What an optimal T2′ certificate looks like

Example 1: isoxazole, in the valence orbitals of 6-31G

Isoxazole (C₃H₃NO, SMILES c1cnoc1, with its heavy atoms numbered from the left). Its nuclei are fixed at these points, in Å:
C1 −1.176 −0.024 0
C2 −0.271 −1.11 0
N 0.961 −0.685 0
O 0.919 0.664 0
C5 −0.354 1.063 0
H6 −2.245 −0.053 0
H7 −0.482 −2.159 0
H8 −0.538 2.119 0
We keep 26 electrons in 23 localized RHF/6-31G valence orbitals, freeze 10 core electrons and leave out everything beyond the span of the intrinsic atomic orbitals (built on a minimal ANO-RCC basis). Filled in Hartree–Fock: 1 = σ(C1–C2), 2 = σ(C1–C5), 3 = π(C1–C5), 4 = σ(C1–H6), 5 = σ(C2–N), 6 = π(C2–N), 7 = σ(C2–H7), 8 = sp(N), 9 = σ(N–O), 10 = sp(O), 11 = p(O), 12 = σ(O–C5), 13 = σ(C5–H8). Empty: 14 = σ*(C1–C2), 15 = σ*(C1–C5), 16 = π*(C1–C5), 17 = σ*(C1–H6), 18 = σ*(C2–N), 19 = π*(C2–N), 20 = σ*(C2–H7), 21 = σ*(N–O), 22 = σ*(O–C5), 23 = σ*(C5–H8).

H is the Hamiltonian in these orbitals, defined by its integrals rounded to doubles, and E₀ is its lowest singlet energy, in this finite basis and not the continuum. Energies are in millihartree, measured from the Hartree–Fock energy, rounded to −244.46142 hartree. Hartree–Fock means the solution that our iterations reach, which need not be the lowest. Bounds are proved, rounding errors included, and other numbers are only computed. The bounds are rounded outwards, and the windows between them come from the printed numbers. A solve can stop short of its optimum, usually by under 0.1 millihartree, so two solves of the same program can differ slightly.

A lower bound L comes from a semidefinite program that writes H − L as a sum of squares, plus terms that vanish at this electron number and spin. The P, Q and G conditions supply the squares O†O in which O is a sum of terms a_p a_q (P), of terms a†_p a†_q (Q), or of terms a†_p a_q and a constant (G). The T2′ condition supplies (C + u)†(C + u) + (C + v)(C + v)†, whose three-body parts cancel. Here C is a sum of cubic terms a†_p a_q a_r, and u and v are sums of single annihilators. We use the doublet part of T2′, in which C has spin ½ and is a sum of terms E_pq a_r, where E_pq = a†_p↑ a_q↑ + a†_p↓ a_q↓. The dual program minimizes the energy over one- and two-electron density matrices that give the vanishing terms a zero mean and no allowed square a negative one. No real state need have these relaxed density matrices. A square's mean is a quadratic form in its coefficients, so each condition says that this form's matrix has no negative eigenvalue. To write it, we normal-order the terms with respect to Hartree–Fock, and count distinct products of spin-orbital operators as orthonormal.

An upper bound comes from a trial state, for which we try two or more choices of orbitals and starting point, suggested by a rough solve with T2′, and keep the most promising. Apart from the bound, we compute the state's second-order perturbation correction, from a random sample of its terms if there are too many to sum. After the rough solve, each solve starts near the trial state's density matrices or from an earlier solution, so a relaxed value that hardly affects the lower bound can stay too close to the trial state's.

A selected-CI trial state of about 2 million determinants in localized orbitals gives E₀ ≤ −320.5, and second-order perturbation theory would lower its energy by 1.5. P, Q and G give E₀ ≥ −442.0, so the window between the bounds is 121.5 wide. Adding T2′ gives E₀ ≥ −326.9, a window of 6.4.

Where the energy is. The pair energy of two occupied orbitals is the mean of the terms of H that move an electron from each into the empty orbitals.
pair (a selection) | in the trial state | relaxed, with P, Q and G | relaxed, with T2′ too
2,3: σ(C1–C5), π(C1–C5) | −15.3 | −19.3 | −15.6
4,4: σ(C1–H6), σ(C1–H6) | −14.5 | −19.2 | −14.7
5,6: σ(C2–N), π(C2–N) | −18.5 | −21.2 | −18.7
6,6: π(C2–N), π(C2–N) | −20.3 | −23.2 | −20.3
7,7: σ(C2–H7), σ(C2–H7) | −14.6 | −19.5 | −14.8
9,9: σ(N–O), σ(N–O) | −17.8 | −20.2 | −18.0
13,13: σ(C5–H8), σ(C5–H8) | −14.9 | −19.8 | −15.0

Where the slack is. The certificate isn't unique, since a conserved quantity such as N̂ times an annihilator can be moved between C and u and v. We move all of those out of C, which makes its coefficients traceless. A block's weight is the sum of its squared coefficients, its rank counts its orthogonal squares that weigh over 1 millihartree, and its slack is the mean of its squares in the trial state. The slacks add up to the window, apart from rounding. A spin multiplet of squares counts once in the rank, and in full in the weight. With T2′, the ranks can depend on how many squares our solver starts with, and need not be what the optimum requires. With P, Q and G alone:
block | rank | weight | slack
singlet P | 35 | 1200 | 3.96
triplet P | 12 | 1900 | 3.26
singlet Q | 78 | 6000 | 12.52
triplet Q | 40 | 6500 | 10.10
singlet G | 141 | 25000 | 70.40
triplet G | 78 | 8400 | 21.15
With T2′:
block | rank | weight | slack
singlet P | 5 | 650 | 0.06
triplet P | 0 | under 1 | 0.00
singlet Q | 21 | 2800 | 0.19
triplet Q | 4 | 270 | 0.01
singlet G | 11 | 2500 | 1.10
triplet G | 2 | 9.2 | 0.00
T2′ | 23 | 24000 | 4.89

Dressed annihilators. The Hartree–Fock state is annihilated by a_s if s is empty and by a†_s if s is filled. So call a_s the leading term of s, in u if s is empty and in v if it is filled. Let Z be the Gram matrix of the T2′ squares' coefficients, shared equally between the two spins, and let W be its block on the leading terms. Column s of Z W⁻¹ defines a square τ_s with the coefficient 1 on the leading term of s and 0 on the other leading terms. With no repulsion, W could be f − μ on the empty orbitals and μ − f on the filled ones, for the Fock matrix f and a Fermi level μ. The table compares them. It then gives, in thousandths, the trial state's mean of the leading term's square alone (n_s or 1 − n_s, for one spin), its mean of τ_s, and the mean of τ_s at the relaxed density matrices of P, Q and G, where a negative value is a violation. We start the solver with each W_ss near |f_ss − μ|. We stop it once the bound has settled, so a W_ss that hardly affects the bound can still be well off its optimal value.
orbital | f_ss | W_ss | leading term alone | τ_s | τ_s, relaxed
1 σ(C1–C2) | −842 | 471 | 11.3 | 0.27 | −9.1
2 σ(C1–C5) | −893 | 517 | 10.6 | 0.23 | −7.7
3 π(C1–C5) | −442 | 150 | 30.9 | 0.90 | −13.9
4 σ(C1–H6) | −725 | 411 | 10.7 | 0.16 | −6.3
5 σ(C2–N) | −1053 | 655 | 10.5 | 0.19 | −5.2
6 π(C2–N) | −459 | 154 | 36.4 | 0.87 | −10.9
7 σ(C2–H7) | −741 | 422 | 10.9 | 0.18 | −6.6
8 sp(N) | −596 | 226 | 6.1 | 0.36 | −2.3
9 σ(N–O) | −1027 | 630 | 17.0 | 0.26 | −5.5
10 sp(O) | −808 | 431 | 3.5 | 0.17 | −1.3
11 p(O) | −595 | 238 | 14.0 | 0.50 | −6.7
12 σ(O–C5) | −1134 | 727 | 11.5 | 0.20 | −4.5
13 σ(C5–H8) | −758 | 438 | 11.0 | 0.17 | −6.7
14 σ*(C1–C2) | 731 | 604 | 11.4 | 0.23 | −8.4
15 σ*(C1–C5) | 799 | 671 | 10.9 | 0.20 | −7.4
16 π*(C1–C5) | 221 | 174 | 41.5 | 1.22 | −13.1
17 σ*(C1–H6) | 655 | 566 | 10.1 | 0.13 | −4.2
18 σ*(C2–N) | 780 | 643 | 12.4 | 0.23 | −8.6
19 π*(C2–N) | 241 | 190 | 41.2 | 1.24 | −15.5
20 σ*(C2–H7) | 642 | 558 | 10.2 | 0.14 | −4.5
21 σ*(N–O) | 515 | 362 | 21.4 | 0.46 | −10.6
22 σ*(O–C5) | 604 | 467 | 14.9 | 0.32 | −9.5
23 σ*(C5–H8) | 627 | 545 | 10.3 | 0.14 | −4.7

Off the diagonal:
orbitals (a selection) | f_st | W_st
10,12 (occupied) | −243 | 229
9,12 (occupied) | −226 | 194
9,10 (occupied) | −202 | 184
5,9 (occupied) | −180 | 155
15,23 (empty) | 97 | 81
14,21 (empty) | 88 | 77
14,22 (empty) | 86 | 74
17,22 (empty) | −85 | −76

Double excitations. If the state has the amplitude t on the excitation i↑ j↓ → a↑ b↓, then to first order τ_a needs the term −t E_bj a_i and τ_i the term t E_jb a_a, in order to vanish on it. First-order perturbation theory with the diagonal of f gives t = −(ai|bj)/Δ, where Δ = f_aa + f_bb − f_ii − f_jj. The trial state's counterpart is ⟨a†_a↑ a†_b↓ a_j↓ a_i↑⟩.
i,j → a,b (a selection) | (ai|bj) | Δ | first-order t | trial state | coefficient in τ_a | in τ_i
1,1 → 14,14: σ(C1–C2), σ(C1–C2) → σ*(C1–C2), σ*(C1–C2) | 150 | 3146 | −0.048 | −0.063 | 0.059 | −0.060
1,3 → 14,19: σ(C1–C2), π(C1–C5) → σ*(C1–C2), π*(C2–N) | −54 | 2256 | 0.024 | 0.026 | −0.027 | 0.027
2,2 → 15,15: σ(C1–C5), σ(C1–C5) → σ*(C1–C5), σ*(C1–C5) | 148 | 3384 | −0.044 | −0.056 | 0.052 | −0.055
2,3 → 15,16: σ(C1–C5), π(C1–C5) → σ*(C1–C5), π*(C1–C5) | 99 | 2355 | −0.042 | −0.047 | 0.047 | −0.049
3,3 → 16,16: π(C1–C5), π(C1–C5) → π*(C1–C5), π*(C1–C5) | 113 | 1326 | −0.085 | −0.118 | 0.111 | −0.121
3,6 → 16,16: π(C1–C5), π(C2–N) → π*(C1–C5), π*(C1–C5) | −21 | 1343 | 0.016 | 0.035 | −0.036 | 0.033
5,5 → 18,18: σ(C2–N), σ(C2–N) → σ*(C2–N), σ*(C2–N) | 166 | 3666 | −0.045 | −0.058 | 0.051 | −0.061
5,6 → 18,19: σ(C2–N), π(C2–N) → σ*(C2–N), π*(C2–N) | 115 | 2533 | −0.045 | −0.049 | 0.047 | −0.057
6,3 → 16,19: π(C2–N), π(C1–C5) → π*(C1–C5), π*(C2–N) | −18 | 1363 | 0.013 | 0.030 | −0.025 | 0.029
6,6 → 16,19: π(C2–N), π(C2–N) → π*(C1–C5), π*(C2–N) | 22 | 1380 | −0.016 | −0.032 | 0.027 | −0.037
6,6 → 19,19: π(C2–N), π(C2–N) → π*(C2–N), π*(C2–N) | 136 | 1400 | −0.097 | −0.130 | 0.113 | −0.143
8,8 → 19,19: sp(N), sp(N) → π*(C2–N), π*(C2–N) | 39 | 1674 | −0.023 | −0.026 | 0.024 | −0.026
8,8 → 21,21: sp(N), sp(N) → σ*(N–O), σ*(N–O) | 52 | 2222 | −0.023 | −0.031 | 0.033 | −0.030
11,9 → 16,21: p(O), σ(N–O) → π*(C1–C5), σ*(N–O) | −52 | 2358 | 0.022 | 0.027 | −0.021 | 0.030
11,9 → 19,21: p(O), σ(N–O) → π*(C2–N), σ*(N–O) | −56 | 2378 | 0.024 | 0.028 | −0.026 | 0.031
11,11 → 16,16: p(O), p(O) → π*(C1–C5), π*(C1–C5) | 58 | 1632 | −0.036 | −0.038 | 0.031 | −0.041
11,12 → 16,22: p(O), σ(O–C5) → π*(C1–C5), σ*(O–C5) | 77 | 2554 | −0.030 | −0.035 | 0.031 | −0.039
12,12 → 22,22: σ(O–C5), σ(O–C5) → σ*(O–C5), σ*(O–C5) | 177 | 3476 | −0.051 | −0.066 | 0.054 | −0.073
13,13 → 23,23: σ(C5–H8), σ(C5–H8) → σ*(C5–H8), σ*(C5–H8) | 160 | 2770 | −0.058 | −0.085 | 0.070 | −0.067

Other terms. These are the largest coefficients of E_pq a_r in some of the τ_s. Before each we give the integral (sr|pq), to which its product with a†_s contributes.

τ_3, led by π(C1–C5):
p,q,r | (sr|pq) | coefficient
13,13,16: σ(C5–H8), σ(C5–H8), π*(C1–C5) | −110 | 0.17
23,23,16: σ*(C5–H8), σ*(C5–H8), π*(C1–C5) | −103 | 0.17
4,4,16: σ(C1–H6), σ(C1–H6), π*(C1–C5) | 106 | −0.16
17,17,16: σ*(C1–H6), σ*(C1–H6), π*(C1–C5) | 103 | −0.16
22,22,16: σ*(O–C5), σ*(O–C5), π*(C1–C5) | −100 | 0.15
12,12,16: σ(O–C5), σ(O–C5), π*(C1–C5) | −90 | 0.14
14,14,16: σ*(C1–C2), σ*(C1–C2), π*(C1–C5) | 94 | −0.14
1,1,16: σ(C1–C2), σ(C1–C2), π*(C1–C5) | 95 | −0.13

τ_11, led by p(O):
p,q,r | (sr|pq) | coefficient
10,10,16: sp(O), sp(O), π*(C1–C5) | 140 | −0.15
12,12,11: σ(O–C5), σ(O–C5), p(O) | 633 | −0.11
9,9,16: σ(N–O), σ(N–O), π*(C1–C5) | 100 | −0.11
10,10,19: sp(O), sp(O), π*(C2–N) | 95 | −0.11
9,9,11: σ(N–O), σ(N–O), p(O) | 598 | −0.10
21,21,16: σ*(N–O), σ*(N–O), π*(C1–C5) | 83 | −0.10
22,22,11: σ*(O–C5), σ*(O–C5), p(O) | 546 | −0.10
10,10,11: sp(O), sp(O), p(O) | 676 | −0.10

τ_16, led by π*(C1–C5):
p,q,r | (sr|pq) | coefficient
11,11,11: p(O), p(O), p(O) | 124 | 0.16
13,13,3: σ(C5–H8), σ(C5–H8), π(C1–C5) | −110 | −0.16
4,4,3: σ(C1–H6), σ(C1–H6), π(C1–C5) | 106 | 0.15
1,1,3: σ(C1–C2), σ(C1–C2), π(C1–C5) | 95 | 0.13
17,17,3: σ*(C1–H6), σ*(C1–H6), π(C1–C5) | 103 | 0.13
23,23,3: σ*(C5–H8), σ*(C5–H8), π(C1–C5) | −103 | −0.13
9,9,11: σ(N–O), σ(N–O), p(O) | 100 | 0.13
22,22,3: σ*(O–C5), σ*(O–C5), π(C1–C5) | −100 | −0.13

How the squares rebuild H. The term a†_s↑ a†_p↓ a_q↓ a_r↑ has the coefficient (sr|pq) in H. The T2′ squares supply it through products of a cubic term with a single operator from u or v, which can carry any of the four indices, and through products of two cubic terms. Up to rounding, the parts in each row add up to the integral.
integral (a selection) | value | single s | single r | single p | single q | two cubic terms | P | Q and G
(2,3|15,16) | 40 | 9 | 4 | 14 | 9 | 4 | 0 | 0
(5,6|18,19) | 44 | 8 | 4 | 16 | 11 | 4 | 0 | 0
(6,8|19,8) | −41 | 1 | −8 | −11 | −7 | 1 | 0 | −16
(6,19|16,19) | −39 | −6 | −11 | 0 | −6 | −9 | 0 | −7
(9,21|9,21) | 201 | 52 | 25 | 52 | 25 | 0 | 0 | 46
(10,11|10,11) | 82 | −1 | 0 | −1 | 0 | −1 | 0 | 84
(11,12|11,12) | 64 | 3 | 1 | 3 | 1 | 2 | 0 | 54
(12,22|12,22) | 177 | 47 | 25 | 47 | 25 | −5 | 1 | 38

Example 2: the molecule C₃H₅NO (SMILES C=NCC=O) with its H6–C1–N–C3 dihedral at 160°, in the valence orbitals of 6-31G

The definitions and methods carry over from above, with every symbol now referring to this example.

The molecule C₃H₅NO (SMILES C=NCC=O, with its heavy atoms numbered from the left), turned about its C1–N bond so that the dihedral H6–C1–N–C3 is 160° (from 180°). Its nuclei are fixed at these points, in Å:
C1 0.518 0.029 2.118
N −0.092 0.532 1.149
C3 −0.539 −0.294 0.07
C4 −0.045 0.261 −1.244
O 0.157 −0.39 −2.227
H6 0.553 0.584 3.043
H7 1.021 −0.944 2.097
H8 −1.633 −0.216 0.03
H9 −0.266 −1.357 0.165
H10 0.11 1.355 −1.216
We keep 28 electrons in 25 localized RHF/6-31G valence orbitals, freeze 10 core electrons and leave out everything beyond the span of the intrinsic atomic orbitals (built on a minimal ANO-RCC basis). Filled in Hartree–Fock: 1 = σ(C1–N), 2 = π(C1–N), 3 = σ(C1–H6), 4 = σ(C1–H7), 5 = sp(N), 6 = σ(N–C3), 7 = σ(C3–C4), 8 = σ(C3–H8), 9 = σ(C3–H9), 10 = σ(C4–O), 11 = π(C4–O), 12 = σ(C4–H10), 13 = sp(O), 14 = p(O). Empty: 15 = σ*(C1–N), 16 = π*(C1–N), 17 = σ*(C1–H6), 18 = σ*(C1–H7), 19 = σ*(N–C3), 20 = σ*(C3–C4), 21 = σ*(C3–H8), 22 = σ*(C3–H9), 23 = σ*(C4–O), 24 = π*(C4–O), 25 = σ*(C4–H10).

Energies are in millihartree, measured from the Hartree–Fock energy, rounded to −245.65168 hartree.

A selected-CI trial state of about 1 million determinants in localized orbitals gives E₀ ≤ −319.6, and second-order perturbation theory would lower its energy by 1.7. P, Q and G give E₀ ≥ −431.5, so the window between the bounds is 111.9 wide. Adding T2′ gives E₀ ≥ −324.5, a window of 4.9.

Where the energy is.
pair (a selection) | in the trial state | relaxed, with P, Q and G | relaxed, with T2′ too
1,2: σ(C1–N), π(C1–N) | −19.0 | −21.8 | −19.3
2,2: π(C1–N), π(C1–N) | −27.1 | −27.8 | −27.1
7,7: σ(C3–C4), σ(C3–C4) | −13.3 | −19.3 | −13.5
8,8: σ(C3–H8), σ(C3–H8) | −14.9 | −19.3 | −15.0
9,9: σ(C3–H9), σ(C3–H9) | −14.8 | −19.4 | −15.0
10,11: σ(C4–O), π(C4–O) | −20.8 | −22.6 | −21.0
11,11: π(C4–O), π(C4–O) | −26.4 | −27.1 | −26.4
12,12: σ(C4–H10), σ(C4–H10) | −15.2 | −19.9 | −15.3

Where the slack is. With P, Q and G alone:
block | rank | weight | slack
singlet P | 40 | 1600 | 4.55
triplet P | 12 | 2200 | 4.93
singlet Q | 79 | 6200 | 11.06
triplet Q | 37 | 6200 | 7.73
singlet G | 149 | 27000 | 63.90
triplet G | 83 | 9100 | 19.63
With T2′:
block | rank | weight | slack
singlet P | 8 | 710 | 0.08
triplet P | 0 | under 1 | 0.00
singlet Q | 19 | 3100 | 0.13
triplet Q | 3 | 320 | 0.00
singlet G | 13 | 2300 | 0.71
triplet G | 5 | 140 | 0.00
T2′ | 25 | 27000 | 3.87

Dressed annihilators.
orbital | f_ss | W_ss | leading term alone | τ_s | τ_s, relaxed
1 σ(C1–N) | −1071 | 686 | 9.2 | 0.14 | −3.5
2 π(C1–N) | −474 | 181 | 39.8 | 0.42 | −4.5
3 σ(C1–H6) | −719 | 405 | 11.0 | 0.15 | −4.8
4 σ(C1–H7) | −725 | 400 | 10.9 | 0.15 | −4.6
5 sp(N) | −532 | 169 | 5.1 | 0.47 | −2.7
6 σ(N–C3) | −876 | 509 | 12.7 | 0.27 | −7.8
7 σ(C3–C4) | −790 | 429 | 12.3 | 0.31 | −9.5
8 σ(C3–H8) | −700 | 391 | 12.3 | 0.21 | −7.7
9 σ(C3–H9) | −700 | 379 | 11.5 | 0.17 | −5.6
10 σ(C4–O) | −1255 | 858 | 8.7 | 0.13 | −1.6
11 π(C4–O) | −532 | 225 | 37.0 | 0.36 | −4.0
12 σ(C4–H10) | −731 | 405 | 11.5 | 0.18 | −5.0
13 sp(O) | −831 | 471 | 2.3 | 0.12 | −0.6
14 p(O) | −512 | 145 | 4.6 | 0.30 | 1.1
15 σ*(C1–N) | 874 | 733 | 10.5 | 0.16 | −6.5
16 π*(C1–N) | 220 | 154 | 41.9 | 0.63 | −6.1
17 σ*(C1–H6) | 629 | 553 | 10.9 | 0.12 | −5.2
18 σ*(C1–H7) | 612 | 543 | 11.8 | 0.15 | −6.8
19 σ*(N–C3) | 612 | 473 | 13.6 | 0.28 | −9.4
20 σ*(C3–C4) | 604 | 488 | 13.7 | 0.28 | −11.1
21 σ*(C3–H8) | 586 | 493 | 11.9 | 0.16 | −4.4
22 σ*(C3–H9) | 604 | 520 | 11.8 | 0.17 | −6.0
23 σ*(C4–O) | 836 | 692 | 11.2 | 0.16 | −5.6
24 π*(C4–O) | 215 | 145 | 38.9 | 0.60 | −3.4
25 σ*(C4–H10) | 604 | 534 | 12.7 | 0.17 | −7.6

Off the diagonal:
orbitals (a selection) | f_st | W_st
10,13 (occupied) | −299 | 279
1,6 (occupied) | −185 | 165
5,6 (occupied) | −135 | 120
1,5 (occupied) | −122 | 115
18,19 (empty) | −76 | −69
15,19 (empty) | 75 | 64
21,24 (empty) | 73 | 60
19,23 (empty) | −69 | −62

Double excitations.
i,j → a,b (a selection) | (ai|bj) | Δ | first-order t | trial state | coefficient in τ_a | in τ_i
1,1 → 15,15: σ(C1–N), σ(C1–N) → σ*(C1–N), σ*(C1–N) | 162 | 3890 | −0.042 | −0.052 | 0.048 | −0.054
1,2 → 15,16: σ(C1–N), π(C1–N) → σ*(C1–N), π*(C1–N) | 122 | 2639 | −0.046 | −0.050 | 0.050 | −0.056
2,1 → 15,16: π(C1–N), σ(C1–N) → σ*(C1–N), π*(C1–N) | 27 | 2639 | −0.010 | −0.021 | 0.014 | −0.020
2,2 → 16,16: π(C1–N), π(C1–N) → π*(C1–N), π*(C1–N) | 158 | 1388 | −0.114 | −0.167 | 0.162 | −0.166
2,3 → 16,17: π(C1–N), σ(C1–H6) → π*(C1–N), σ*(C1–H6) | 35 | 2042 | −0.017 | −0.020 | 0.020 | −0.020
2,6 → 16,19: π(C1–N), σ(N–C3) → π*(C1–N), σ*(N–C3) | −58 | 2182 | 0.027 | 0.027 | −0.027 | 0.028
3,3 → 17,17: σ(C1–H6), σ(C1–H6) → σ*(C1–H6), σ*(C1–H6) | 158 | 2696 | −0.059 | −0.088 | 0.070 | −0.072
4,4 → 18,18: σ(C1–H7), σ(C1–H7) → σ*(C1–H7), σ*(C1–H7) | 157 | 2674 | −0.059 | −0.087 | 0.068 | −0.078
5,5 → 16,16: sp(N), sp(N) → π*(C1–N), π*(C1–N) | 38 | 1504 | −0.025 | −0.028 | 0.027 | −0.028
6,6 → 19,19: σ(N–C3), σ(N–C3) → σ*(N–C3), σ*(N–C3) | 171 | 2976 | −0.057 | −0.080 | 0.072 | −0.077
7,7 → 20,20: σ(C3–C4), σ(C3–C4) → σ*(C3–C4), σ*(C3–C4) | 152 | 2788 | −0.055 | −0.077 | 0.070 | −0.074
8,8 → 21,21: σ(C3–H8), σ(C3–H8) → σ*(C3–H8), σ*(C3–H8) | 157 | 2572 | −0.061 | −0.090 | 0.081 | −0.070
9,9 → 22,22: σ(C3–H9), σ(C3–H9) → σ*(C3–H9), σ*(C3–H9) | 158 | 2608 | −0.061 | −0.089 | 0.074 | −0.078
10,10 → 23,23: σ(C4–O), σ(C4–O) → σ*(C4–O), σ*(C4–O) | 175 | 4182 | −0.042 | −0.052 | 0.041 | −0.062
10,11 → 23,24: σ(C4–O), π(C4–O) → σ*(C4–O), π*(C4–O) | 129 | 2838 | −0.045 | −0.051 | 0.040 | −0.068
11,10 → 23,24: π(C4–O), σ(C4–O) → σ*(C4–O), π*(C4–O) | 28 | 2838 | −0.010 | −0.020 | 0.010 | −0.020
11,11 → 24,24: π(C4–O), π(C4–O) → π*(C4–O), π*(C4–O) | 164 | 1494 | −0.110 | −0.156 | 0.109 | −0.171
11,14 → 24,25: π(C4–O), p(O) → π*(C4–O), σ*(C4–H10) | 43 | 1863 | −0.023 | −0.022 | 0.017 | −0.025
12,12 → 25,25: σ(C4–H10), σ(C4–H10) → σ*(C4–H10), σ*(C4–H10) | 157 | 2670 | −0.059 | −0.088 | 0.069 | −0.076
13,13 → 24,24: sp(O), sp(O) → π*(C4–O), π*(C4–O) | 52 | 2092 | −0.025 | −0.025 | 0.019 | −0.028
14,11 → 20,24: p(O), π(C4–O) → σ*(C3–C4), π*(C4–O) | 43 | 1863 | −0.023 | −0.022 | 0.026 | −0.025

Other terms.

τ_2, led by π(C1–N):
p,q,r | (sr|pq) | coefficient
3,3,16: σ(C1–H6), σ(C1–H6), π*(C1–N) | 103 | −0.21
4,4,16: σ(C1–H7), σ(C1–H7), π*(C1–N) | 104 | −0.20
17,17,16: σ*(C1–H6), σ*(C1–H6), π*(C1–N) | 95 | −0.20
18,18,16: σ*(C1–H7), σ*(C1–H7), π*(C1–N) | 94 | −0.19
2,16,16: π(C1–N), π*(C1–N), π*(C1–N) | 158 | −0.17
5,5,16: sp(N), sp(N), π*(C1–N) | −161 | 0.15
6,6,16: σ(N–C3), σ(N–C3), π*(C1–N) | −140 | 0.14
19,19,16: σ*(N–C3), σ*(N–C3), π*(C1–N) | −131 | 0.13

τ_19, led by σ*(N–C3):
p,q,r | (sr|pq) | coefficient
1,1,6: σ(C1–N), σ(C1–N), σ(N–C3) | 133 | 0.11
5,5,6: sp(N), sp(N), σ(N–C3) | 142 | 0.11
15,15,6: σ*(C1–N), σ*(C1–N), σ(N–C3) | 132 | 0.10
2,2,6: π(C1–N), π(C1–N), σ(N–C3) | 99 | 0.08
16,16,6: π*(C1–N), π*(C1–N), σ(N–C3) | 107 | 0.08
6,6,19: σ(N–C3), σ(N–C3), σ*(N–C3) | 677 | 0.08
9,9,6: σ(C3–H9), σ(C3–H9), σ(N–C3) | −91 | −0.08
20,20,6: σ*(C3–C4), σ*(C3–C4), σ(N–C3) | −91 | −0.08

τ_24, led by π*(C4–O):
p,q,r | (sr|pq) | coefficient
11,11,24: π(C4–O), π(C4–O), π*(C4–O) | 528 | 0.29
13,13,24: sp(O), sp(O), π*(C4–O) | 490 | 0.28
10,10,24: σ(C4–O), σ(C4–O), π*(C4–O) | 584 | 0.26
14,14,24: p(O), p(O), π*(C4–O) | 494 | 0.23
13,13,11: sp(O), sp(O), π(C4–O) | −210 | −0.21
14,14,11: p(O), p(O), π(C4–O) | −166 | −0.18
23,23,24: σ*(C4–O), σ*(C4–O), π*(C4–O) | 570 | 0.18
11,24,11: π(C4–O), π*(C4–O), π(C4–O) | 164 | 0.17

How the squares rebuild H.
integral (a selection) | value | single s | single r | single p | single q | two cubic terms | P | Q and G
(1,2|15,16) | 48 | 14 | 5 | 15 | 9 | 4 | 0 | 0
(6,19|6,19) | 171 | 35 | 34 | 35 | 34 | −11 | 3 | 41
(10,11|10,11) | 73 | 22 | 2 | 22 | 2 | 8 | 0 | 17
(10,11|23,24) | 49 | 9 | 2 | 21 | 12 | 4 | 0 | 1
(10,23|10,23) | 175 | 47 | 29 | 47 | 29 | −10 | 0 | 34
(11,13|24,13) | −57 | 2 | −16 | −8 | −13 | 2 | 0 | −24
(13,14|13,14) | 107 | −4 | 3 | −4 | 3 | −2 | 0 | 111
(23,24|23,24) | 43 | 14 | 2 | 14 | 2 | 3 | 6 | 1